A rotor, row by row in Fourier space

(a) A particle on a ring has H = (p − 1/3)² + V on 2π-periodic functions, with p = −i d/dθ and V = −cos θ + cos 2θ. Enclose its lowest energy E₀.
(b) As in (a), with V = −cos θ + 4 cos 2θ.

Bounds are rounded outwards (lower ones down, upper ones up). Gaps and percentages come from the rounded numbers as printed.

(a) On e^(inθ), H has the diagonal dₙ = (n − 1/3)², with −1/2 at distance 1 and 1/2 at distance 2. For weights wₙ > 0, 2|ab| ≤ ta² + b²/t with t = wₘ/wₙ on each link shows that H ≥ E if (dₙ − E)wₙ ≥ Σ|Hₙₘ|wₘ, summed over m ≠ n, in every row. Start from w = 1 and raise the weights to the least integers that work.

For E = −3/4 the weights are 2, 6, 14, 11, 4, 2 at n = −2, …, 3:
  n = −2: (223/36)·2 = 223/18 ≥ (1/2)(1 + 6) + (1/2)(1 + 14) = 11
  n = −1: (91/36)·6 = 91/6 ≥ (1/2)(2 + 14) + (1/2)(1 + 11) = 14
  n = 0: (31/36)·14 = 217/18 ≥ (1/2)(6 + 11) + (1/2)(2 + 4) = 23/2
  n = 1: (43/36)·11 = 473/36 ≥ (1/2)(14 + 4) + (1/2)(6 + 2) = 13
  n = 2: (127/36)·4 = 127/9 ≥ (1/2)(11 + 2) + (1/2)(14 + 1) = 14
  n = 3: (283/36)·2 = 283/18 ≥ (1/2)(4 + 1) + (1/2)(11 + 1) = 17/2
Further out w = 1, the left side is at least 427/36 and the right at most 5. So E₀ ≥ −3/4 = −0.75.

For E = −11/16 the weights are 5, 16, 40, 31, 11, 3 at n = −2, …, 3:
  n = −2: (883/144)·5 = 4415/144 ≥ (1/2)(1 + 16) + (1/2)(1 + 40) = 29
  n = −1: (355/144)·16 = 355/9 ≥ (1/2)(5 + 40) + (1/2)(1 + 31) = 77/2
  n = 0: (115/144)·40 = 575/18 ≥ (1/2)(16 + 31) + (1/2)(5 + 11) = 63/2
  n = 1: (163/144)·31 = 5053/144 ≥ (1/2)(40 + 11) + (1/2)(16 + 3) = 35
  n = 2: (499/144)·11 = 5489/144 ≥ (1/2)(31 + 3) + (1/2)(40 + 1) = 75/2
  n = 3: (1123/144)·3 = 1123/48 ≥ (1/2)(11 + 1) + (1/2)(31 + 1) = 22
Further out w = 1, the left side is at least 1699/144 and the right at most 23/2. So E₀ ≥ −11/16 > −0.688.

The amplitudes −1, 1, 13, 8, −1, −1 from n = −2 give E₀ ≤ [49/9 + 16/9 + 169/9 + 256/9 + 25/9 + 64/9 − (−1 + 13 + 104 − 8 + 1) + (−13 + 8 − 13 − 8)]/(1 + 1 + 169 + 64 + 1 + 1) = −212/711 < −0.298.

So −0.688 ≤ E₀ ≤ −0.298, a gap of 48% of the zero-point energy (0.821). Numerically (uncertified) E₀ ≈ −0.3038. On the same scale the lower bounds −0.750 and −0.688 miss it by 54% and 47%, and the upper by 0.71%. Weights ignore the links' signs, and so can't pass about −0.667, the numerical level with every link made negative.

(b) On e^(inθ), H has the diagonal dₙ = (n − 1/3)², with −1/2 at distance 1 and 2 at distance 2.

For E = −8/3 the weights are 2, 4, 8, 11, 10, 6, 3 at n = −3, …, 3:
  n = −3: (124/9)·2 = 248/9 ≥ (1/2)(1 + 4) + 2(1 + 8) = 41/2
  n = −2: (73/9)·4 = 292/9 ≥ (1/2)(2 + 8) + 2(1 + 11) = 29
  n = −1: (40/9)·8 = 320/9 ≥ (1/2)(4 + 11) + 2(2 + 10) = 63/2
  n = 0: (25/9)·11 = 275/9 ≥ (1/2)(8 + 10) + 2(4 + 6) = 29
  n = 1: (28/9)·10 = 280/9 ≥ (1/2)(11 + 6) + 2(8 + 3) = 61/2
  n = 2: (49/9)·6 = 98/3 ≥ (1/2)(10 + 3) + 2(11 + 1) = 61/2
  n = 3: (88/9)·3 = 88/3 ≥ (1/2)(6 + 1) + 2(10 + 1) = 51/2
Further out w = 1, the left side is at least 145/9 and the right at most 16. So E₀ ≥ −8/3 > −2.667.

For E = −12/5 the weights are 2, 6, 15, 31, 47, 43, 25, 11, 4, 2 at n = −4, …, 5:
  n = −4: (953/45)·2 = 1906/45 ≥ (1/2)(1 + 6) + 2(1 + 15) = 71/2
  n = −3: (608/45)·6 = 1216/15 ≥ (1/2)(2 + 15) + 2(1 + 31) = 145/2
  n = −2: (353/45)·15 = 353/3 ≥ (1/2)(6 + 31) + 2(2 + 47) = 233/2
  n = −1: (188/45)·31 = 5828/45 ≥ (1/2)(15 + 47) + 2(6 + 43) = 129
  n = 0: (113/45)·47 = 5311/45 ≥ (1/2)(31 + 43) + 2(15 + 25) = 117
  n = 1: (128/45)·43 = 5504/45 ≥ (1/2)(47 + 25) + 2(31 + 11) = 120
  n = 2: (233/45)·25 = 1165/9 ≥ (1/2)(43 + 11) + 2(47 + 4) = 129
  n = 3: (428/45)·11 = 4708/45 ≥ (1/2)(25 + 4) + 2(43 + 2) = 209/2
  n = 4: (713/45)·4 = 2852/45 ≥ (1/2)(11 + 2) + 2(25 + 1) = 117/2
  n = 5: (1088/45)·2 = 2176/45 ≥ (1/2)(4 + 1) + 2(11 + 1) = 53/2
Further out w = 1, the left side is at least 1388/45 and the right at most 31/2. So E₀ ≥ −12/5 = −2.4.

The amplitudes −5, −2, 15, 6, −7, −2, 1 from n = −2 give E₀ ≤ [1225/9 + 64/9 + 25 + 16 + 1225/9 + 256/9 + 121/9 − (10 − 30 + 90 − 42 + 14 − 2) + 4(−75 − 12 − 105 − 12 − 7)]/(25 + 4 + 225 + 36 + 49 + 4 + 1) = −587/387 < −1.516.

So −2.400 ≤ E₀ ≤ −1.516, a gap of 36% of the zero-point energy (2.49). Numerically (uncertified) E₀ ≈ −1.5408. On the same scale the lower bounds −2.667 and −2.400 miss it by 45% and 35%, and the upper by 1.0%. Weights ignore the links' signs, and so can't pass about −2.350, the numerical level with every link made negative.